A Delsarte–Yudin test of the axes through an eigenspace embedding of the block graph of a Steiner system S(2, 4, 25) as a ground state of 1/r² on ℝP²⁴

N = 50 undirected axes in ℝ²⁵ act as classical particles. Two at an angle θ have the distance r = sin θ. The energy E sums 1/r² over all 1225 pairs, and E₀ is its minimum. The candidate is the axes through the vertices of the block graph of a Steiner system S(2, 4, 25), which is distance-regular with intersection array {28, 12; 1, 16}, projected on the eigenspace −4 of its adjacency matrix and normalized.

Bounds are rounded outwards (lower ones down, upper ones up).

A vertex has 28, 21 others at graph distances 1, 2. The eigenvalue equation for the inner products t_i at distance i reads 28t₁ = −4, 1 + 15t₁ + 12t₂ = −4t₁, so they are −1/7, 1/7. Their squares sum to 2 over all vertices, which confirms the dimension 50/2 = 25. For axes these inner products are squared.

With t = cos²θ, a pair has f(t) = 1/(1 − t). The zonal polynomials of ℝP²⁴ are P₁ = (25t − 1)/24, P₂ = (261t² − 54t + 1)/208, P₃ = (9889t³ − 4495t² + 435t − 5)/5824, … Decimals are calculated from unrounded values, and then rounded.
t | partners n | f | P₁ | P₂ | P₃
1/49 | 49 | 49/48 | −1/49 | 1/31213 | 3841/10706059
So E/N = ½ Σ n f = 2401/96. The candidate's structure factors S_k = 1 + Σ n P_k are S₁ = 0, S₂ = 638/637, S₃ = 222332/218491, so it's a 1-design. Any configuration's S_k are sums of squares, and for h = Σ c_k P_k,
2E/N = 50c₀ − h(1) + Σ n (f − h) + Σ_(k≥1) c_k S_k.
A bound needs h ≤ f and c₁, c₂, … ≥ 0.

Equality needs h to touch f at the candidate's value of t, tangentially. That takes degree 1, which the design's strength covers. At t = 1/49, f = 49/48 and f′ = 2401/2304, so the tangent is h = 833/800 + (2401/2400) P₁. The slack f − h = (2401/2304)(t − 1/49)²/(1 − t) is nonnegative on [0, 1).

Hence E₀/N ≥ (50c₀ − h(1))/2 = (50 × 833/800 − 49/24)/2. Both slack sums vanish exactly on the candidate, so it is a ground state, and 25.010416 ≤ E₀/N ≤ 25.010417. Newton's products have no negative coefficient on P₁, P₂, …, so the proof works for every f with nonnegative derivatives: the candidate is universally optimal in Cohn and Kumar's sense.